Searching for the best lower bound from a fixed number of operators: one S–O σ bond and two lone pairs of the cation [CH2+]COS with its O–S bond stretched to 3.10 Å

The cation C₂H₅OS⁺ (SMILES [CH2+]COS, with its heavy atoms numbered from the left), with its O–S bond stretched from 1.64 to 3.10 Å. We keep 6 electrons in 4 localized RHF/6-31G orbitals, and freeze the other 34. Filled in the mean field: 1 = s(O), 2 = p(O), 3 = σ(O–S). Empty: 4 = σ*(O–S).

Let a_p and b_p remove an up and a down electron from orbital p, and E_pq = a_p†a_q + b_p†b_q. Then H = Σ h_pq E_pq + ½ Σ (pq|rs) (E_pq E_rs − δ_qr E_ps) is defined by these rounded integrals, with h_pq = h_qp and (pq|rs) = (qp|rs) = (rs|pq). Any others are set to zero. That can drop small repulsion integrals, apart from their mean field, which we add to h. With that and the rounding, this H is only a model of the active space. Energies are in millihartree.
h11 = −4335, h22 = −3777, h33 = −3228, h44 = −1996, h12 = −3, h13 = −103, h14 = −21, h23 = 2, h24 = −7, h34 = −950
(11|11) = 854, (11|22) = 728, (11|33) = 581, (11|44) = 317, (22|22) = 756, (22|33) = 553, (22|44) = 302, (33|33) = 524, (33|44) = 339, (44|44) = 397
(12|12) = 127, (13|13) = 88, (14|14) = 32, (23|23) = 30, (24|24) = 10, (34|34) = 143
(11|13) = −18, (11|14) = −7, (11|23) = −2, (11|24) = 2, (11|34) = 224, (22|12) = 3, (22|13) = 6, (22|14) = 3, (22|24) = 3, (22|34) = 208, (33|13) = 29, (33|14) = 15, (33|34) = 153, (44|12) = 2, (44|13) = 16, (44|14) = 12, (44|34) = −28
(12|23) = 13, (12|24) = 5, (13|14) = 52, (13|34) = 3, (23|24) = 16

E₀ is the lowest energy of this finite-basis H for N↑ = 3 up and N↓ = 3 down electrons. Write u_p = a_p†a_p and d_p = b_p†b_p for the occupations. ⟨H⟩ is linear in the moments, the expectation values of normal-ordered products, which make up the reduced density matrices (RDMs). As H is real, we can take the state to be real, so that a product and its adjoint have the same moment. We also average every state over exchanging up and down, so that ⟨d1⟩ = ⟨u1⟩ and so on. Minimizing ⟨H⟩ over all values of the moments that meet a chosen set of necessary conditions is a semidefinite program, and gives a lower bound (the variational 2-RDM method, or bootstrap).

The N-representability conditions that we impose are:
- Sum rules: ⟨(N↑ − 3)X⟩ = ⟨(N↓ − 3)X⟩ = 0, where X is 1, a_p†a_q or b_p†b_q.
- Box bounds: a product of occupations has a moment between 0 and 1, and any other moment is within ±0.5.
- ⟨A†A⟩ ≥ 0 for each single operator A that is a product of one or two creators or annihilators.
- The square O†O has ⟨O†O⟩ ≥ 0 for every real combination O of the operators in a chosen basis, so that their moment matrix ⟨A†B⟩ is positive semidefinite. It has a block for each way of changing N↑ and N↓, up to exchanging them: a†a (with b†b and 1), a†b, aa, ba, a†a†, a†b†, a and a†. Complete blocks give the P (pair), Q (hole pair) and G (particle–hole) conditions. With only two holes, Q alone would already be exact.

This H is small enough to diagonalize, so we do that first. To make a trial state, we take the main kets of the exact lowest state, and optimize and round their amplitudes. This trial state, which we don't normalize, gives an upper bound. In its kets, pq creates the singlet pair a_p†b_q† + a_q†b_p†, and pp creates a_p†b_p†.
ψ = 50|11 22 33⟩ − 27|11 22 44⟩ − 16|11 22 34⟩ − 3|13 22 44⟩ + 3|14 22 33⟩
Its energy is U ≈ −13664.247, and its correlation energy, counted from its first ket, is 76. The orbitals hold 1.99, 2.00, 1.47 and 0.54 electrons. By the gap we mean U minus the lower bound, and by a gain or loss a rise or fall of the lower bound. We also solve with complete blocks beforehand, and use that bound and E₀ to judge our progress and decide when to stop.

We start with the operators that come nearest to annihilating ψ, those whose ⟨A†A⟩ in ψ is under 0.2 times its average over all states with this number and spin:
Block a†a: a1†a2, a1†a3, a1†a4, a2†a1, a2†a3, a2†a4, b1†b2, b1†b3, b1†b4, b2†b1, b2†b3, b2†b4
Block a†b: a1†b1, a1†b2, a1†b3, a1†b4, a2†b1, a2†b2, a2†b3, a2†b4
Block aa: a4a3
Block ba: b4a3, b3a4
Block a†b†: all but a3†b3†, a3†b4†, a4†b3† and a4†b4†
Block a†: a1†, a2†
The bound is then −14713.

We may add 12 operators, and want the smallest gap. We first choose them greedily. At each step we look for single operators or small groups that would rule out the current minimizer, and shortlist them, mainly by cheap estimates that use ψ. We try each candidate by solving again, and keep the one that raises the bound most per operator. Those that we show or work through are picked afterwards: the winner, and a sample that favours large gains and violations. Choices are made before rounding, and ties or very near ties are broken arbitrarily. Gains, losses and computed bounds follow from the rounded gaps, so a very small gain or loss shows as zero. Moments, matrix entries, weights and other diagnostics are each rounded from unrounded values, so they can disagree in the last digits, or show as zero when small. Numbers are computed in floating point unless they are called proved. Proved bounds are rounded outwards, and the windows between them come from the printed numbers, as do percentages. By the minimizer we mean the optimal moments, taken near their analytic centre if they aren't unique.

In tables, O combines the new operators, and perhaps some already in the basis, so that its square has a negative average at the minimizer.

Steps 1 and 2, showing only what we keep:
step | gap | add | O | ⟨O†O⟩ | in ψ | gain
1 | 1049 | b4a4 | b4a4 − 0.7 b4a3 − 0.7 b3a4 | −1.4 | 0.01 | 354
2 | 695 | a3†b1 | a3†b1 + 0.7 a1†b1 − 0.7 a1†b3 | −1.4 | 0.22 | 321

The dual solution is a certificate: it writes ⟨H⟩ as the bound plus nonnegative terms, such as weighted squares. A term's slack is its value in ψ, so the slacks add up to the gap and show where the bound, or ψ, falls short. In a tight certificate, an operator's square can therefore have a large weight only if the operator nearly annihilates ψ. A certificate's split into squares isn't unique, so squares that we quote in different places can come from different splits.

Step 3. The gap is 374. We try 49 candidates, and show 11.
Slack in each block or other part of the certificate, leaving out any that rounds to zero: box bounds 191, single operators 174, a†a 1, a†b 7, ba 1.
Terms with most slack, taking at most one from each block: the square of a4†b4† with weight 157 has 104; the square of a3†b3† with weight 304 has 59; 286(0.5 + ⟨a3†b3†b4a4⟩) has 41.
(a) The minimizer has ⟨u2d2⟩ = 0.00 (1.00 in ψ), ⟨a2†b2†b4a4⟩ = −0.5 (0.00 in ψ; coefficient 20 in ⟨H⟩, counting every term with this moment) and ⟨u4d4⟩ = 0.10. For O = b2a2 + 0.9 b4a4,
⟨O†O⟩ = ⟨u2d2⟩ + 0.81⟨u4d4⟩ + 1.8⟨a2†b2†b4a4⟩ = 0.00 + 0.08 − 0.90 = −0.82, against 1.2 in ψ.
Adding b2a2 would constrain ⟨a2†b2†b4a3⟩ and ⟨a2†b2†b4a4⟩, whose box-bound terms have slack 32 + 10 = 42. It gains 40.
(b) The minimizer has ⟨a2†b2†b4a3⟩ = −0.5 (0.00 in ψ; coefficient 64 in ⟨H⟩) and ⟨a3†a4⟩ = 0.41 (−0.10 in ψ; coefficient −3800 in ⟨H⟩). For A = a2†b2†, B = a3†b4†, C = a4†b3† and D = a4†b4†,
⟨A†A⟩ = 1 − 2⟨u2⟩ + ⟨u2d2⟩ = 0.00
⟨A†B⟩ = ⟨a2†b2†b4a3⟩ = −0.5, ⟨B†B⟩ = 1 − ⟨u3⟩ − ⟨u4⟩ + ⟨u3d4⟩ = 0
⟨A†C⟩ = ⟨a2†b2†b4a3⟩ = −0.5, ⟨B†C⟩ = ⟨a3†b4†b3a4⟩ = −0.42, ⟨C†C⟩ = 1 − ⟨u3⟩ − ⟨u4⟩ + ⟨u3d4⟩ = 0
⟨A†D⟩ = ⟨a2†b2†b4a4⟩ = −0.5, ⟨B†D⟩ = −⟨a3†a4⟩ + ⟨d4a3†a4⟩ = −0.35, ⟨C†D⟩ = −⟨a3†a4⟩ + ⟨d4a3†a4⟩ = −0.35, ⟨D†D⟩ = 1 − 2⟨u4⟩ + ⟨u4d4⟩ = 0
So O = A + 0.9B + 0.9C + 0.9D has ⟨O†O⟩ = −4.5, against 1.4 in ψ.
Adding a3†b4†, a4†b3† and a4†b4† would constrain ⟨a1†b1†b4a4⟩, ⟨a2†b2†b4a3⟩, ⟨d4a1†a3⟩, ⟨a2†b2†b4a4⟩ and 2 more, whose box-bound terms have slack 32 + 32 + 25 + 10 + 12 = 111. They gain 137, and separately they gain 70, 70 and 44.
(c) The minimizer has ⟨u2⟩ = 0.50 (1.00 in ψ), ⟨u2a1†a3⟩ = 0.47 (0.03 in ψ; coefficient −28 in ⟨H⟩), ⟨u1u2⟩ = 0.50 and ⟨u2u3⟩ = 0.45. For O = a1†a2 + a3†a2,
⟨O†O⟩ = [⟨u2⟩ − ⟨u1u2⟩] + [⟨u2⟩ − ⟨u2u3⟩] − 2⟨u2a1†a3⟩ = 0.00 + 0.05 − 0.94 = −0.89, against 0.20 in ψ.
Adding a3†a2 would constrain ⟨a2†b2†b4a3⟩ and ⟨a2†b2†b3a3⟩, whose box-bound terms have slack 32 + 30 = 62. It gains 79.
Gains from other candidates: a3†a1, d3 and d4 → 66; a4†a1 → 30; d2 → 46; a3†b2 → 59; b3a1 → 3; a3†b3† → 62; a3†b4† → 70; a4†b3† → 70.
We keep a3†a2, which moves an electron from p(O) to σ(O–S). The new certificate has a3†a2 in the square of a3†a2 + 0.42 a1†a2 + 0.39 b2†b4 + 0.38 b2†b1 + …, with weight 82, and its cross terms with a3†a2 supply all of the coefficient 64 of ⟨a2†b2†b4a3⟩ in ⟨H⟩.

Step 4. The gap is 294.7. We try 50 candidates, and show 13.
(a) The minimizer has ⟨d3a1†a4⟩ = −0.5 (0.04 in ψ; coefficient 60 in ⟨H⟩), ⟨u3⟩ = 0.93 (0.74 in ψ), ⟨u1⟩ = 1.00, ⟨u4⟩ = 0.57, ⟨u1d3⟩ = 0.93, ⟨u3d4⟩ = 0.50 and ⟨a1†a4⟩ = 0.00. For O = a3†b1† + a3†b4†,
⟨O†O⟩ = [1 − ⟨u1⟩ − ⟨u3⟩ + ⟨u1d3⟩] + [1 − ⟨u3⟩ − ⟨u4⟩ + ⟨u3d4⟩] + 2[⟨d3a1†a4⟩ − ⟨a1†a4⟩] = 0.00 + 0.00 − 1.00 = −1.00, against 0.10 in ψ.
Adding a3†b4† would constrain ⟨d4a1†a3⟩, ⟨a1†b3†b4a3⟩ and ⟨d3a1†a4⟩, whose box-bound terms have slack 25 + 6 + 2 = 33. It gains 38.5.
(b) The minimizer has ⟨a1†b1†b4a4⟩ = −0.5 (0.00 in ψ; coefficient 64 in ⟨H⟩), ⟨u1d1⟩ = 1.00 and ⟨u4d4⟩ = 0.14. For O = a1†b1† + a4†b4†,
⟨O†O⟩ = [1 − 2⟨u1⟩ + ⟨u1d1⟩] + [1 − 2⟨u4⟩ + ⟨u4d4⟩] + 2⟨a1†b1†b4a4⟩ = 0.00 + 0.00 − 1.00 = −1.00, against 0.66 in ψ.
Adding a4†b4† would constrain ⟨a1†b1†b4a4⟩, ⟨a2†b2†b4a4⟩ and ⟨d4a1†a4⟩, whose box-bound terms have slack 32 + 10 + 4 = 46. It gains 48.0.
(c) The minimizer has ⟨u1u4⟩ = 0.57 (0.26 in ψ). For O = a1†a4 + 0.7 b4†b1,
⟨O†O⟩ = [⟨u4⟩ − ⟨u1u4⟩] + 0.49[⟨u1⟩ − ⟨u1u4⟩] + 1.4⟨a1†b1†b4a4⟩ = 0.00 + 0.21 − 0.70 = −0.49, against 0.36 in ψ.
Adding b4†b1 would constrain ⟨a1†b1†b4a4⟩, whose box-bound term has slack 32. It gains 29.9.
Gains from other candidates: a3†a1 → 0.5; a4†a2 → 17.1; b3†b4 → 6.6; b4†b3 → 14.6; a3†b3 → 30.5; b1a1 → 26.8; b1a3 → 6.0; a1†a3† and a3†a4† → 22.1; a3†b3† → 40.1; a4†b3† → 38.5.
We keep a4†b4†, which puts a pair into σ*(O–S). The new certificate has a4†b4† in the square of a4†b4† + 0.24 a1†b1† + 0.07 a2†b2† + …, with weight 134, and its cross terms with a4†b4† supply all of the coefficient 64 of ⟨a1†b1†b4a4⟩ in ⟨H⟩.

Step 5. The gap is 246.7. We try 50 candidates, and show 11.
(a) The minimizer has ⟨d4a1†a3⟩ = 0.5 (0.02 in ψ; coefficient 64 in ⟨H⟩), ⟨u1u3⟩ = 0.93 (0.73 in ψ), ⟨u3⟩ = 0.93 and ⟨u4⟩ = 0.57. For O = b1†b3 − 0.6 u4,
⟨O†O⟩ = [⟨u3⟩ − ⟨u1u3⟩] + 0.36⟨u4⟩ − 1.2⟨d4a1†a3⟩ = 0.00 + 0.21 − 0.60 = −0.39, against 0.075 in ψ.
Adding u4 gains 24.3.
(b) The minimizer has ⟨d3a3†a4⟩ = 0.5 (−0.21 in ψ; coefficient 612 in ⟨H⟩), ⟨a3†b4†b3a4⟩ = −0.39 (0.07 in ψ; coefficient 286 in ⟨H⟩), ⟨u3d3⟩ = 0.86 and ⟨u3d4⟩ = 0.50. For O = b4a3 + b3a4 − 0.9 b3a3,
⟨O†O⟩ = 2⟨u3d4⟩ + 0.81⟨u3d3⟩ + 2⟨a3†b4†b3a4⟩ − 3.6⟨d3a3†a4⟩ = 1.00 + 0.70 − 0.78 − 1.80 = −0.88, against 1.6 in ψ.
Adding b3a3 gains 19.2.
(c) The minimizer has ⟨a3†b3†b4a4⟩ = −0.5 (−0.36 in ψ; coefficient 286 in ⟨H⟩) and ⟨u4d4⟩ = 0.14. For O = a3†b3† + a4†b4†,
⟨O†O⟩ = [1 − 2⟨u3⟩ + ⟨u3d3⟩] + [1 − 2⟨u4⟩ + ⟨u4d4⟩] + 2⟨a3†b3†b4a4⟩ = 0.00 + 0.00 − 1.00 = −1.00, against 0.14 in ψ.
Adding a3†b3† gains 182.6.
Gains from other candidates: a3†a4 → 6.5; b3†b1 → 0.5; b4†b2 → 11.4; a3†b3 → 30.3; b1a3 → 5.8; a1†a2† and a2†a4† → 16.1; a1†a3† and a3†a4† → 16.1; a3†b4† → 33.8.
We keep a3†b3†, which puts a pair into σ(O–S). To see why a3†b3† and a4†b4† go together, note that a3†b3†|11 22 44⟩ = a4†b4†|11 22 33⟩. These kets have amplitudes −27 and 50 in ψ, so they cancel in a3†b3† + 0.54 a4†b4†. Its square averages to 0 in ψ, against 0.19 for a3†b3† alone. The new certificate has a3†b3† in the square of a3†b3† + 0.58 a4†b4† + 0.33 a1†b1† + 0.12 a2†b2† + …, with weight 248, and its cross terms with a3†b3† supply all of the coefficient 286 of ⟨a3†b3†b4a4⟩ in ⟨H⟩.

Step 6. The gap is 64.1. We try 48 candidates, and show 12.
Slack by part: box bounds 15, single operators 5, a†a 9, a†b 4, ba 1, a†b† 30.
Terms with most slack: the square of a4†b4† + 0.24 a1†b1† + 0.21 a3†b3† − 0.19 a1†b4† + … with weight 54 has 30; the square of a1†a2 + 0.95 a3†a2 + 0.71 b2†b4 + 0.64 b2†b1 + … with weight 47 has 8.
(a) The minimizer has ⟨a1†b3†b4a3⟩ = −0.5 (0.01 in ψ; coefficient 12 in ⟨H⟩), ⟨u1d4⟩ = 0.55 (0.27 in ψ), ⟨u3⟩ = 0.95, ⟨u4⟩ = 0.55 and ⟨u3d3⟩ = 0.89. For O = a1†b4 − 0.9 a3†b3,
⟨O†O⟩ = [⟨u4⟩ − ⟨u1d4⟩] + 0.81[⟨u3⟩ − ⟨u3d3⟩] + 1.8⟨a1†b3†b4a3⟩ = 0.00 + 0.05 − 0.90 = −0.85, against 0.082 in ψ.
Adding a3†b3 gains 6.1.
(b) The minimizer has ⟨u2⟩ = 0.50 (1.00 in ψ), ⟨u2a1†a4⟩ = 0.5 (0.03 in ψ; coefficient −8 in ⟨H⟩), ⟨u1u2⟩ = 0.50 and ⟨u2u4⟩ = 0.05. For O = b1†b2 + 0.6 b4†b2,
⟨O†O⟩ = [⟨u2⟩ − ⟨u1u2⟩] + 0.36[⟨u2⟩ − ⟨u2u4⟩] − 1.2⟨u2a1†a4⟩ = 0.00 + 0.16 − 0.60 = −0.44, against 0.24 in ψ.
Adding b4†b2 gains 9.3.
(c) The minimizer has ⟨a3†a4⟩ = 0.42 (−0.10 in ψ; coefficient −3800 in ⟨H⟩), ⟨a3†b4†b3a4⟩ = −0.41 (0.07 in ψ; coefficient 286 in ⟨H⟩), ⟨u3d4⟩ = 0.50, ⟨u4d4⟩ = 0.11 and ⟨d4a3†a4⟩ = 0.07. For O = a3†b4† + a4†b3† + 0.9 a4†b4†,
⟨O†O⟩ = 2[1 − ⟨u3⟩ − ⟨u4⟩ + ⟨u3d4⟩] + 0.81[1 − 2⟨u4⟩ + ⟨u4d4⟩] + 2⟨a3†b4†b3a4⟩ + 3.6[⟨d4a3†a4⟩ − ⟨a3†a4⟩] = 0.00 + 0.01 − 0.82 − 1.26 = −2.07, against 1.6 in ψ.
Adding a3†b4† and a4†b3† gains 60.1, and separately they gain 19.5 and 19.5.
Gains from other candidates: u2 → 16.0; a3†a1 → 0.4; a4†a2 → 11.0; u4 → 0.5; d2 → 16.2; a3†b3, a4†b1 and a4†b3 → 8.1; a1†a2† and a2†a4† → 13.6; a3†b4† → 19.5; a4†b3† → 19.5.
We keep a3†b4† and a4†b3†. Note that a3†b4†|11 22 34⟩ = −a3†b3†|11 22 44⟩. These kets have amplitudes −16 and −27 in ψ, so they cancel in a3†b4† + 0.59 a3†b3†. Its square averages to less than 0.00001 in ψ, against 0.068 for a3†b4† alone. The new certificate has a3†b4† in the square of a3†b3† + 0.94 a3†b4† + 0.79 a4†b3† + 0.3 a1†b4† + …, with weight 193, and its cross terms with a3†b4† supply 364 of the coefficient 612 of ⟨d3a3†a4⟩ in ⟨H⟩.

Step 7. The gap is 4.02. We try 27 candidates, and show 7.
Slack by part: a†a 1.02, a†b† 3.00.
add | O | ⟨O†O⟩ | in ψ | gain
u2 | a1†a4 − 0.6 u2 | −0.37 | 0.33 | 3.35
u3 | a1†a4 + 0.4 u3 | −0.25 | 0.14 | 2.99
a4†a2 | a1†a2 + 0.6 a4†a2 | −0.40 | 0.24 | 3.37
a4†a3 | a1†a3 − 0.7 a4†a3 | −0.48 | 0.40 | 2.80
b4†b3 | b1†b3 − 0.7 b4†b3 | −0.48 | 0.40 | 2.80
a2a1, a4a2 | a4a2 + 0.6 a2a1 | −0.27 | 0.59 | 0.80
a1†a3†, a3†a4† | a1†a3† − a3†a4† | −1.0 | 0 | 3.31
We keep a4†a2, which moves an electron from p(O) to σ*(O–S).

With 8 operators added, the bound is −13664.901 and the gap is 0.654. We stop here, because the gap is already small enough. From now on we allow only 8 operators, instead of 12.

Later choices can make earlier ones redundant, so we next try swaps. We take out each of the added operators in turn, try up to 20 likely others in its place, and list the best of them. For up to seven rounds we make the best swap, unless it gains very little. After the first round, a table may show only the best swap and a random sample of the others.

Swap 1. The gap is 0.654.
Slack by part: a†a 0.29, a†b† 0.36.
take out | gap without it | put in | gap then
a3†a2 | 23.92 | b3†b2 | 1.280
a4†a2 | 4.02 | d2 | 0.672
a3†b1 | 0.654 | u4 | 0.466
b4a4 | 0.654 | u4 | 0.466
a3†b3† | 163.7 | b3a3 | 46.6
a3†b4† | 25.43 | b3a3 | 21.01
a4†b3† | 25.43 | b3a3 | 21.01
a4†b4† | 173.6 | b3a3 | 130.4
Without a3†b1, the minimizer has ⟨u1a3†a4⟩ = −0.087 (−0.095 in ψ; coefficient 688 in ⟨H⟩). For A = a1†a3, B = a1†a4 and C = u4,
⟨A†A⟩ = ⟨u3⟩ − ⟨u1u3⟩ = 0.0060
⟨A†B⟩ = ⟨a3†a4⟩ − ⟨u1a3†a4⟩ = −0.0057, ⟨B†B⟩ = ⟨u4⟩ − ⟨u1u4⟩ = 0.006
⟨A†C⟩ = ⟨u4a1†a3⟩ = 0.038, ⟨B†C⟩ = 0, ⟨C†C⟩ = ⟨u4⟩ = 0.27
So O = A + 0.6B − 0.1C has ⟨O†O⟩ = −0.0036, against 0.0023 in ψ.
We swap a3†b1 for u4.

Swap 2. The gap is 0.466.
Terms with most slack: the square of a1†b1† + 0.27 a2†b2† − 0.14 a3†b3† + 0.1 a1†b4† + … with weight 913 has 0.33; the square of a1†a2 + 0.74 a1†a3 − 0.63 b2†b4 + 0.51 a1†a4 + … with weight 53 has 0.09.
take out | gap without it | put in | gap then
a3†a2 | 5.66 | b3†b2 | 1.063
b4a4 | 0.466 | d4 | 0.435
a3†b3† | 244.9 | b3a3 | 129.7
a4†b3† | 25.34 | b3a3 | 20.97
a4†b4† | 173.6 | b3a3 | 130.3
We swap b4a4 for d4.

Swap 3. The gap is 0.435.
take out | gap without it | put in | gap then
a3†a2 | 4.24 | d2 | 0.976
a4†a2 | 3.91 | u2 | 0.589
u4 | 0.468 | d2 | 0.436
d4 | 0.466 | u2 | 0.437
a3†b3† | 578 | b4a4 | 244.0
a3†b4† | 122.4 | b4a4 | 25.27
a4†b3† | 122.4 | b4a4 | 25.27
a4†b4† | 173.6 | a4†b1 | 134.8
These swaps would gain very little, if anything, so we stop.

A greedy search favours the blocks that it has already opened. So for each block that lacks more than 4 operators at the start, we also try filling it first, and using the others only once it stops gaining. In both stages we undo any last steps that gain little per operator. These are the operators picked, with the gap after each:
Block a†a first: a3†a1 → 853; d2 → 686; a3†a4, b3†b4, b4†b3 and d4 → 317; u3 → 220.0; a4†a3 → 153.7.
Block a†b first: a3†b1 → 726; a3†b3, a3†b4 and a4†b4 → 303; a4†b3 → 212.2; a3†b2 → 157.2; a4†b2 → 120.9; a4†b1 → 88.0.
Block aa first: we find no operator or small group in it that is worth adding.
Block ba first: b4a4 → 695; b2a2 → 654; b3a3 → 588; b1a1 → 454; a3†b1 → 250.0; a3†b4†, a4†b3† and a4†b4† → 69.3.
Block a†a† first: we find no operator or small group in it that is worth adding.
We also try a beam search, with a tighter shortlist. It extends each basis by only its most promising candidates, and keeps the best four such bases of each size, counting those with equal gaps as one. It picks these, with the gap after each: a3†b3†, a3†b4† and a4†b3† → 216.8; a4†b4† → 30.5; u2 → 1.336; u3 → 0.419; b4†b1 → 0.402; a3†a1 → 0.396.

We can also work downwards, by completing blocks and then repeatedly dropping the new operators that the certificate needs least, until few enough are left:
blocks completed | new operators | gap with them all | left after pruning | gap
all | 64 | 0.392 | a1†a4†, a2†a3†, a2†a4†, a3†a4†, a3†b3†, a3†b4†, a4†b3†, a4†b4† | 3.82
We also try completing block a†a or block ba, but even that doesn't beat the greedy choice, so we don't prune them.

The best choice that we kept is u2, a3†a1, u3, b4†b1, a3†b3†, a3†b4†, a4†b3† and a4†b4†, with a gap of 0.396 against the greedy 0.654. It has 4 operators in common with the greedy choice.

Completing every block, which gives all of P, Q and G, would leave a gap of 0.392. Adding the T1 and T2 conditions as well, ⟨O†O + OO†⟩ ≥ 0 for every cubic O, would leave 0.392.

The sum-of-squares certificate for the conditions that we chose, rounded to rational numbers and verified in exact arithmetic, proves E₀ ≥ −13664.644. These are some of its main squares:
weight | operator | slack
1349 | a1†b1† + 0.09 a2†b2† + 0.07 a3†b3† + 0.04 a3†b4† + … | 0.209
926 | a2†b1† + 0.05 a2†b3† + … | 0.0001
816 | a1†b3† + 0.31 a1†b4† + 0.08 a3†b3† + 0.03 a3†b1† + … | 0.0005
815 | a3†b1† + 0.31 a4†b1† + 0.07 a3†b3† + … | 0.0005
287 | a1†a3 + 0.23 b1†b3 + 0.23 b1†b4 + 0.2 b2†b4 + … | 0.084
33 | a1†a4 + 0.85 b1†b3 − 0.64 b1†b4 − 0.28 a2†a4 + … | 0.012
Since a1†b1† puts an electron into the nearly full s(O), it nearly annihilates ψ, and its square averages to about 0 there.
Since a2†b1† puts an electron into the nearly full p(O), it nearly annihilates ψ, and its square averages to about 0 there.
Note that a1†b3†|13 22 44⟩ = −a3†b3†|11 22 44⟩. These kets have amplitudes −3 and −27 in ψ, so they cancel in a1†b3† + 0.11 a3†b3†. Its square averages to less than 0.000001 in ψ, against 0.0024 for a1†b3† alone.

With the trial state, we have proved −13664.644 ≤ E₀ ≤ −13664.247, a window of 0.397, or 0.52% of ψ's correlation energy. Our earlier diagonalization gave E₀ ≈ −13664.639, so the lower bound is off by 0.005 and the upper by 0.392.